Casimir bounds for Mn₈ as an 8-site fragment of the face-centred cubic lattice

Sites 1, 2, 3, 4, 6 are Mn³⁺ (s = 2); sites 5, 7, 8 are Mn⁴⁺ (s = 3/2). H = Σ J Sᵢ·Sⱼ over 15 bonds (model values, cm⁻¹):
J = 20 on 2–5, 2–7, 3–7, 4–7, 4–8
J = 10 on 1–2, 1–3, 2–3, 2–4, 3–4, 3–6, 4–6
J = −10 on 5–7, 5–8, 7–8
Bound E₀, the lowest of its 200,000 energies, by splitting H into solvable pieces.

Bounds are rounded outwards (lower ones down, upper ones up). Gaps, the slack and its shares come from the printed numbers.

If H is a sum of pieces, E₀ is at least the sum of their lowest eigenvalues. S(A) sums the spins on the sites A, so S(A)² = Σ s(s+1) + 2Σ Sᵢ·Sⱼ. Two such spins of sizes a and b, coupled to c (written a ⊗ b → c), have S(A)·S(B) = [c(c+1) − a(a+1) − b(b+1)]/2. Images are under (1 6)(2 4)(5 8).

Minimizing each bond, E₀ ≥ −7×10×2×(2 + 1) − 5×20×(3/2)×(2 + 1) − 3×10×(3/2)×(3/2) = −937.5. That would need S₃·S(1,2,4,6,7) = −4×6 − 4.5 = −28.5, below its minimum −21.

A star is a site with some of its neighbours. A linear program shares the couplings among stars:
  10 S₃·S(1,2,4,6,7) ≥ −10×2×(19/2 + 1) = −210
  5 S₂·S(1,4,5,7) ≥ −5×2×(7 + 1) = −80; likewise S₄·S(2,6,7,8)
  5 S₂·S(1,5,7) ≥ −5×2×(5 + 1) = −60; likewise S₄·S(6,7,8)
  10 S₇·S(2,3,4) ≥ −10×(3/2)×(6 + 1) = −105
  10 S₂·S₅ ≥ −10×(3/2)×(2 + 1) = −45; likewise S₄·S₈
  −10 S₅·S₇ ≥ −10×(3/2)×(3/2) = −22.5; likewise S₇·S₈
  −10 S₅·S₈ ≥ −10×(3/2)×(3/2) = −22.5
Pairs in several pieces get their full J: 2×5 = 10 on 1–2, 2–4; 10 + 2×5 = 20 on 2–5, 2–7; 2×10 = 20 on 3–7 (and pairs equivalent by symmetry). So E₀ ≥ −210 − 2×80 − 2×60 − 105 − 2×45 − 2×22.5 − 22.5 = −752.5. No weights do better: ⟨Sᵢ·Sⱼ⟩ = −4.5 on 1–2, 2–5, 3–7, 4–6, 4–8; −4.25 on 1–3, 3–6; −4 on 2–3, 2–4, 3–4; −3 on 2–7, 4–7; 2.25 on 5–7, 5–8, 7–8 obeys all such inequalities at this energy. But it makes S(2,3,4,7)² = 21.75 + 2×(−3×4 − 2×3 − 4.5) = −23.25, below its minimum 0.75.

Adding triangles and tetrahedra:
  10 S₂·S(1,5,7) ≥ −10×2×(5 + 1) = −120; likewise S₄·S(6,7,8)
  5 S(2,3,4,7)² ≥ 5×(1/2)×(3/2) = 3.75
  10 S₃·S(1,6,7) ≥ −10×2×(11/2 + 1) = −130
  10 S₂·S₅ ≥ −10×(3/2)×(2 + 1) = −45; likewise S₄·S₈
  −10 S₅·S₇ ≥ −10×(3/2)×(3/2) = −22.5; likewise S₇·S₈
  −10 S₅·S₈ ≥ −10×(3/2)×(3/2) = −22.5
Pairs in several pieces get their full J: 2×10 = 20 on 2–5, 2–7, 3–7 (and pairs equivalent by symmetry). Subtract the squares' s(s+1) terms, 15×6 + 5×3.75 = 108.75. So E₀ ≥ −2×120 + 3.75 − 130 − 2×45 − 2×22.5 − 22.5 − 108.75 = −632.5. Bicliques such as S(2,3)·S(1,4,7) gain nothing.

S(A)², S(B)² and S(A)·S(B) commute, so mixed pieces are solvable too, bonded or not:
  20 S₇·S(2,3,4) + 3 S(2,3,4)² is least at 3/2 ⊗ 5 → 7/2: 20×(−9) + 3×30 = −90
  10 S₁·S(2,3) + 2 S(2,3)² is least at 2 ⊗ 4 → 2: 10×(−10) + 2×20 = −60 [2 images]
  4 S₂·S₄ ≥ −4×2×(2 + 1) = −24
  20 S₂·S₅ ≥ −20×(3/2)×(2 + 1) = −90; likewise S₄·S₈
  −10 S₅·S₇ ≥ −10×(3/2)×(3/2) = −22.5; likewise S₇·S₈
  −10 S₅·S₈ ≥ −10×(3/2)×(3/2) = −22.5
Pairs in several pieces get their full J: 6 + 4 = 10 on 2–3, 2–4 (and pairs equivalent by symmetry). Subtract the squares' s(s+1) terms, 17×6 = 102. So E₀ ≥ −90 − 2×60 − 24 − 2×90 − 2×22.5 − 22.5 − 102 = −583.5.

Any state's mean energy bounds E₀ from above. A collinear state with 2, 3, 4 down frustrates 2–3, 2–4, 3–4 and gives −5×60 − 4×40 − 3×22.5 + 3×40 = −407.5. In a coupled state Sᵢ acts as gᵢS(A) (projection theorem), with g = 1 at first. Joining A to B adds the energy K times the product S(A)·S(B), where K = Σ J gᵢgⱼ over the bonds between them:
  Align S(1,5,7) to 5: g = 3/10 for s = 3/2 and 2/5 for s = 2, inner bonds −10×2.25 = −22.5.
  S(1,5,7) with S₂, 5 ⊗ 2 → 3: product (12 − 30 − 6)/2 = −12, K = 10×(2/5) + 2×20×(3/10) = 16, energy −192; g scales by (30 − 12)/12 = 3/2 and −1/2.
  S(1,2,5,7) with S₆, 3 ⊗ 2 → 5: product (30 − 12 − 6)/2 = 6, K = 0, energy 0; g scales by (12 + 6)/30 = 3/5 and 2/5.
  S(1,2,5,6,7) with S₃, 5 ⊗ 2 → 3: product (12 − 30 − 6)/2 = −12, K = 10×(9/25) + 10×(−3/10) + 10×(2/5) + 20×(27/100) = 10, energy −120; g scales by (30 − 12)/12 = 3/2 and −1/2.
  S(1,2,3,5,6,7) with S₈, 3 ⊗ 3/2 → 9/2: product (24.75 − 12 − 3.75)/2 = 4.5, K = −2×10×(81/200) = −8.1, energy −36.45; g scales by (12 + 4.5)/24.75 = 2/3 and 1/3.
  S(1,2,3,5,6,7,8) with S₄, 9/2 ⊗ 2 → 5/2: product (8.75 − 24.75 − 6)/2 = −11, K = 10×(−3/10) + 10×(−1/3) + 10×(2/5) + 20×(27/100) + 20×(1/3) = 146/15, energy −1606/15.
So E₀ ≤ −22.5 − 192 − 120 − 36.45 − 1606/15 = −28681/60, with S = 5/2.

method | certified E₀ | relative gap to −498.12
15 bonds | ≥ −937.50 | 88%
+ 114 stars | ≥ −752.50 | 51%
+ 10 triangles and tetrahedra | ≥ −632.50 | 27%
+ 20 bicliques | ≥ −632.50 | 27%
9 pieces as above | ≥ −583.50 | 17%
best mixed pieces found (0.3 s) | ≥ −518.65 | 4.1%
SDP, ⟨O†O⟩ ≥ 0 for O linear in the spins (16 moments, <0.1 s) | ≥ −646.94 | 30%
SDP, O quadratic (230 moments, <0.1 s) | ≥ −501.02 | 0.58%
collinear | ≤ −407.50 | 18%
coupled | ≤ −478.01 | 4.0%
matrix-product state (80 multiplets kept, S = 5/2, 0.8 s) | ≤ −498.12 | 0

Uncertified ⟨Sᵢ·Sⱼ⟩, averaged over images, in the matrix-product state (coupled state in brackets): −4.31 (−4.60) on 1–2, −4.63 (−4.56) on 1–3, 3.13 (3.63) on 2–3, 2.51 (3.30) on 2–4, −4.03 (−3.63) on 2–5, −3.12 (−3.29) on 2–7, −3.23 (−3.24) on 3–7, 2.01 (2.04) on 5–7, 1.64 (1.82) on 5–8. The last split's slack, −498.12 + 583.5 = 85.38, divides among its pieces by how far their means in that state (from unrounded correlations) exceed their minima:
piece | mean | minimum | share with images
4 S₂·S₄ | 10 | −24 | 40%
20 S₂·S₅ | −80.6 | −90 | 22%
10 S₁·S(2,3) + 2 S(2,3)² | −52.9 | −60 | 17%
20 S₇·S(2,3,4) + 3 S(2,3,4)² | −82.7 | −90 | 9%
−10 S₅·S₈ | −16.4 | −22.5 | 7%
−10 S₅·S₇ | −20.1 | −22.5 | 6%
Rounding makes the shares total 101%.